The scattering parameter of the tail 1/r⁶ − 1/r¹⁰ outside a hard core in two dimensions, |m| = 1, bounded by its Born series

In the continuum in two dimensions, H = −∇² + g v(r) (ħ = 1, mass ½), with v(r) = 1/r⁶ − 1/r¹⁰ outside a hard core at r = 1, where the wavefunction vanishes. At zero energy and |m| = 1 the radial function R approaches r − a/r. How tightly do N Born terms confine a at g = 600 and g = −43, and what changes with v divided by r²?

Bounds are rounded outwards (lower ones down, upper ones up), as is the limit on the eigenvalues x, but coefficients in formulas go to the nearest. Percentages, except shares of μ, come from the printed numbers.

Expand r R = Σ(−g)ⁿfₙ from the free solution f₀ = r² − 1. Later orders are bounded and solve −fₙ₊₁″ + fₙ₊₁′/r = v fₙ with fₙ₊₁(1) = 0. Then a = 1 + m₀g − m₁g² + m₂g³ − …, with mₙ = fₙ₊₁(∞).

v f₀ = 1/r⁴ − 1/r⁶ − 1/r⁸ + 1/r¹⁰
f₁ = 3/40 − 1/(8r²) + 1/(24r⁴) + 1/(48r⁶) − 1/(80r⁸)
m₀ = 3/40 = 0.075
v f₁ = 3/(40r⁶) − 1/(8r⁸) − 1/(30r¹⁰) + 7/(48r¹²) − 13/(240r¹⁴) − 1/(48r¹⁶) + 1/(80r¹⁸)
f₂ = 191/201600 − 1/(320r⁴) + 1/(384r⁶) + 1/(2400r⁸) − 7/(5760r¹⁰) + 13/(40320r¹²) + 1/(10752r¹⁴) − 1/(23040r¹⁶)
m₁ = 191/201600 ≈ 0.0009474206
v f₂ = 191/(201600r⁶) − 821/(201600r¹⁰) + 1/(384r¹²) + 17/(4800r¹⁴) − 11/(2880r¹⁶) − 19/(201600r¹⁸) + 211/(161280r²⁰) − 59/(161280r²²) − 1/(10752r²⁴) + 1/(23040r²⁶)
f₃ = 749/44928000 − 191/(4838400r⁴) + 821/(16128000r⁸) − 1/(46080r¹⁰) − 17/(806400r¹²) + 11/(645120r¹⁴) + 19/(58060800r¹⁶) − 211/(58060800r¹⁸) + 59/(70963200r²⁰) + 1/(5677056r²²) − 1/(14376960r²⁴)
m₂ = 749/44928000 ≈ 0.00001667112
m₃ ≈ 3.059157×10⁻⁷, m₄ ≈ 5.658638×10⁻⁹, m₅ ≈ 1.048489×10⁻¹⁰, m₆ ≈ 1.943486×10⁻¹²

These are moments of a positive measure μ on the eigenvalues x of the Birman–Schwinger kernel K = √v (−∇²)⁻¹ √v, and a − 1 = ∫ g dμ/(1 + gx). Here Tr K = 7/240 ≈ 0.029167 and Tr K² = 37/100800 ≈ 0.00036706, which exceeds each x², so 0 < x < 1/52. For g > −52, Jensen's inequality for dμ shows that 1 + (3g/40)/(1 + 191g/15120) is below a for repulsion and above it for attraction. For x dμ it gives a ≤ 1 + 3g/40 − (191g²/201600)/(1 + 5243g/297960). For (1 − 52x)dμ, whose mean is (m₁ − 52m₂)/(m₀ − 52m₁) = 487/155640, it gives a ≥ 1 + 0.0307350g/(1 + 487g/155640) + 0.0442650g/(1 + g/52). With m₀m₂ − m₁² ≈ 3.5273×10⁻⁷, m₀m₃ − m₁m₂ ≈ 7.1491×10⁻⁹ and m₁m₃ − m₂² ≈ 1.1905×10⁻¹¹, the two-point Gauss rule sharpens the first formula to 1 + (3g/40 + 0.000572684g²)/(1 + 0.0202681g + 0.0000337502g²). Decimals are shown rounded, while these formulas, the Born sums and the bounds use unrounded ones. The tables use such rules for N moments, fixing nodes at the ends of the range as needed (Radau, Lobatto), and gaps are relative to a − 1 as found by direct integration.

At g = 600 the series diverges, its radius being below m₀/m₁ ≈ 79.16:
N | Born sum | lower | upper | gap
1 | 46.00 | 4.5 | 46.0 | 370%
2 | −295.1 | 6.2 | 18.8 | 112%
3 | 3306 | 9.5 | 16.5 | 62%
4 | −36340 | 10.9 | 14.9 | 36%
5 | 403700 | 11.1 | 12.68 | 14%
6 | −4488000 | 12.11 | 12.61 | 4.5%
7 | 4.992×10⁷ | 12.126 | 12.253 | 1.1%
Direct integration (uncertified) gives 12.227, so the upper bound has 67% of the slack at N = 4.

At g = −43 the sector has no bound state, since 43 < 52:
N | Born sum | lower | upper | gap
1 | −2.225 | −17.7 | −2.2 | 135%
2 | −3.977 | −12.4 | −6.0 | 56%
3 | −5.302 | −11.6 | −9.4 | 19%
4 | −6.348 | −11.15 | −10.348 | 7.0%
5 | −7.180 | −10.70 | −10.4413 | 2.3%
6 | −7.843 | −10.470 | −10.44662 | 0.20%
7 | −8.371 | −10.44779 | −10.4468368 | 0.0083%
Direct integration (uncertified) gives −10.4468431, so the four-term sum misses by 36% and the Gauss rule by 0.86%.

With v divided by r²:
v f₀ = 1/r⁶ − 1/r⁸ − 1/r¹⁰ + 1/r¹²
f₁ = 1/60 − 1/(24r⁴) + 1/(48r⁶) + 1/(80r⁸) − 1/(120r¹⁰)
m₀ = 1/60 ≈ 0.01666667
v f₁ = 1/(60r⁸) − 7/(120r¹²) + 1/(48r¹⁴) + 13/(240r¹⁶) − 7/(240r¹⁸) − 1/(80r²⁰) + 1/(120r²²)
f₂ = 731/6652800 − 1/(2880r⁶) + 7/(14400r¹⁰) − 1/(8064r¹²) − 13/(53760r¹⁴) + 7/(69120r¹⁶) + 1/(28800r¹⁸) − 1/(52800r²⁰)
m₁ = 731/6652800 ≈ 0.0001098785
m₂ = 12239/13837824000, m₃ ≈ 7.308582×10⁻⁹
Now Tr K = 1/80 = 0.0125 and Tr K² = 97/1330560 ≈ 0.000072902, so 0 < x < 1/117. For g > −117, 1 + 0.00474220g/(1 + 6809g/4056480) + 0.0119245g/(1 + g/117) ≤ a ≤ 1 + g/60 − (731g²/6652800)/(1 + 12239g/1520480). At g = 600 that is 3.58 ≤ a ≤ 4.22, around the integrated 3.827, a gap of 23% instead of 62%. The Gauss rule 1 + (g/60 + 0.0000439775g²)/(1 + 0.00923137g + 7.79215×10⁻⁶ g²) gives a ≥ 3.764. Numerically, the largest x is 1/120.3 instead of 1/53.94, and its share of μ 76% instead of 64%.